Blume–Emery–Griffiths model on the kagome bilayer, with J₁, J₁′, J₂, K₁ and D

The infinite kagome bilayer consists of the integer points (x, y, z) with z = 0 or 1, and x and y not both even, with metric R² = x² + xy + y² + z². Each site has a spin S = 0 or ±1, and H = Σ J SᵢSⱼ + Σ K Sᵢ²Sⱼ² + Σ D Sᵢ², counting each pair once, with couplings labelled by symmetry class.

class | R² | example | pairs per site
1 | 1 | (1,0,0) to (0,1,0), Δz = 0 | 2
1′ | 1 | (1,0,0) to (1,0,1), Δz = ±1 | 1/2
2 | 2 | (0,1,0) to (1,0,1) | 2

Bound the ground-state energy per site, E₀, for (J₁, J₁′, J₂, K₁, D) = (5, 3, 1, 3, 8), (4, 3, −2, 1, −1) and (−4, −3, 1, 1, 2).

With spatial averages Q = ⟨S²⟩, C = ⟨SᵢSⱼ⟩ and X = ⟨Sᵢ²Sⱼ²⟩, the energy per site is E = 2J₁C₁ + (1/2)J₁′C₁′ + 2J₂C₂ + 2K₁X₁ + DQ. An inequality that holds in every state of a small cluster can be averaged over all the cluster's symmetry images. That makes it a linear constraint on these moments in any configuration, periodic or not. Below, a, b, c, … are the values on a cluster's sites, in order, and brackets give the classes of their pairs. Each step adds a constraint that the last optimum violates, and minimizes E again. The steps were picked from a wider search, with the final certificate known.

For (5, 3, 1, 3, 8), E = 8Q + 10C₁ + (3/2)C₁′ + 2C₂ + 6X₁. Term by term, E ≥ −27/2 at the moments (Q, C₁, C₁′, C₂, X₁) = (0, −1, −1, −1, 0).
On the pair a (1,0,0), b (0,1,0) [in class 1], ab + a²b² ≥ 0 in all 3² states, so L₁ = C₁ + X₁ ≥ 0. It was −1 at the last optimum; now linear programming gives E ≥ −15/2 at (0, −1, −1, −1, 1).
On the sites of L₁, a² + b² − 2a²b² ≥ 0 in all 3² states, so L₂ = Q − X₁ ≥ 0. It was −1; now E ≥ −7/2 at (0, 0, −1, −1, 0).
On (0,1,0), (1,0,1) [in class 2], a² + b² + 2ab ≥ 0 in all 3² states, so L₃ = Q + C₂ ≥ 0. It was −1; now E ≥ −3/2 at (0, 0, −1, 0, 0).
On (1,0,0), (1,0,1) [in class 1′], a² + b² + 2ab ≥ 0 in all 3² states, so L₄ = Q + C₁′ ≥ 0. It was −1; now E ≥ 0 at (0, 0, 0, 0, 0).
The certificate is E = 10L₁ + 4L₂ + 2L₃ + (3/2)L₄ + (1/2)Q, in which no term is negative. From above, a search of periodic cells suggests S = 0 everywhere. Per cell SᵢSⱼ sums to 0 over 12, 0 over 3 and 0 over 12 pairs, which matches the optimum, so E₀ = 0.
Relative to the ordering energy (a uniformly random configuration’s energy minus this one’s), 8, the gap went 169%, 94%, 44%, 19%, 0, and dropping one constraint reopens it to 125% (L₁), 50% (L₂), 25% (L₃) or 19% (L₄). For general couplings the multipliers are 2J₁ on L₁, 2J₁ − 2K₁ on L₂, 2J₂ on L₃, J₁′/2 on L₄ and (4K₁ + 2D − 4J₁ − J₁′ − 4J₂)/2 on Q. Varying K₁ alone, the proof holds for 11/4 ≤ K₁ ≤ 5.

For (4, 3, −2, 1, −1), E = −Q + 8C₁ + (3/2)C₁′ − 4C₂ + 2X₁. With L₁ to L₄, E ≥ −25/2 at (1, −1, −1, 1, 1).
On the triangle a (1,0,0), b (0,1,0), c (1,1,1) [ab in class 1; ac, bc in 2], the integer N = a+b−2c has ⟨N⟩ = 0 and ⟨N²⟩ = 6Q + 2C₁ − 8C₂, so N(N−1) ≥ 0 gives L₅ = 3Q + C₁ − 4C₂ ≥ 0. It was −2; now E ≥ −21/2 at (1, −1, −1, 1/2, 1).
On (1,0,0), (0,1,0), (1,1,0) [all pairs in class 1], 2a² + 2b² + 2c² + 3ab + 3ac + 3bc − a²b² − a²c² − b²c² ≥ 0 in all 3³ states, so L₆ = 2Q + 3C₁ − X₁ ≥ 0. It was −2; now E ≥ −8 at (1, −1/2, −1, 5/8, 1/2).
On the sites of L₁, −a² − b² + a²b² ≥ −1 in all 3² states, so L₇ = 1 − 2Q + X₁ ≥ 0. It was −1/2; now E ≥ −35/6 at (1, −1/3, −1, 2/3, 1).
On the sites of L₅, a² + b² + ab − ac − bc − a²b² ≥ 0 in all 3³ states, so L₈ = 2Q + C₁ − 2C₂ − X₁ ≥ 0. It was −2/3; now E ≥ −5 at (2/3, −1/3, −2/3, 1/3, 1/3).
The certificate is E + 5 = (3/4)L₁ + (3/2)L₄ + (7/4)L₆ + 5L₇ + 2L₈. Take S = −1 at (1,0,0), (0,1,1); S = +1 at (0,1,0), (1,0,1); otherwise S = 0, with periods (2,0,0), (0,2,0) (6-site cell). Per cell SᵢSⱼ sums to −4 over 12, −2 over 3 and 4 over 12 pairs, which matches the optimum, so E₀ = −5.
Relative to the ordering energy, 2/9 + 5 = 47/9, the gap went 144%, 105%, 57%, 16%, 0, and dropping one constraint reopens it to 3.2% (L₁), 9.6% (L₄), 67% (L₆), 48% (L₇) or 16% (L₈). As X₁ = 1/3 + L₁ − (1/3)L₆ − (1/3)L₇, any configuration within ε of E₀ has 1/3 − (4/21)ε ≤ X₁ ≤ 1/3 + (4/3)ε.

For (−4, −3, 1, 1, 2), E = 2Q − 8C₁ − (3/2)C₁′ + 2C₂ + 2X₁. With L₁ to L₈, E ≥ −19/2 at (0, 1, 1, 0, 0).
On the sites of L₁, (a−b)(a−b−1) ≥ 0 gives L₉ = Q − C₁ ≥ 0. It was −1; now E ≥ −15/2 at (1, 1, 1, −1, 1).
On (1,0,0), (0,1,0), (1,0,1) [ab in 1; ac in 1′; bc in 2], (3a−2b−c)(3a−2b−c−1) ≥ 0 gives L₁₀ = 7Q − 6C₁ − 3C₁′ + 2C₂ ≥ 0. It was −4; now E ≥ −11/2 at (1, 1, −1/3, −1, 1).
On the sites of L₁₀, a² + b² − ab − ac + bc − a²b² ≥ 0 in all 3³ states, so L₁₁ = 2Q − C₁ − C₁′ + C₂ − X₁ ≥ 0. It was −2/3; now E ≥ −9/2 at (1, 1, −1, −1, 1).
The certificate is E + 9/2 = (1/2)L₃ + (7/2)L₇ + (11/2)L₉ + (3/2)L₁₁ + (1 − C₁). Take S = −1 where z ≡ 0 mod 2; otherwise S = +1 (6-site cell). Per cell SᵢSⱼ sums to 12 over 12, −3 over 3 and −12 over 12 pairs, which matches the optimum, so E₀ = −9/2.
Relative to the ordering energy, 20/9 + 9/2 = 121/18, the gap went 74%, 45%, 15%, 0, and dropping one constraint reopens it to 45% (L₇), 20% (L₉) or 15% (L₁₁). Dropping just L₃ costs nothing. For general couplings the multipliers are (J₁′ + 4J₂)/2 on L₃, (4K₁ − J₁′)/2 on L₇, (8K₁ + 2D − J₁′ − 4J₂)/2 on L₉, −J₁′/2 on L₁₁ and J₁′ + 2J₂ − 2J₁ − 4K₁ − D on (1 − C₁). Varying K₁ alone, the proof holds for −3/8 ≤ K₁ ≤ 5/4.

The searches whose results were kept took 0.03 s, with candidate clusters and inequalities already listed.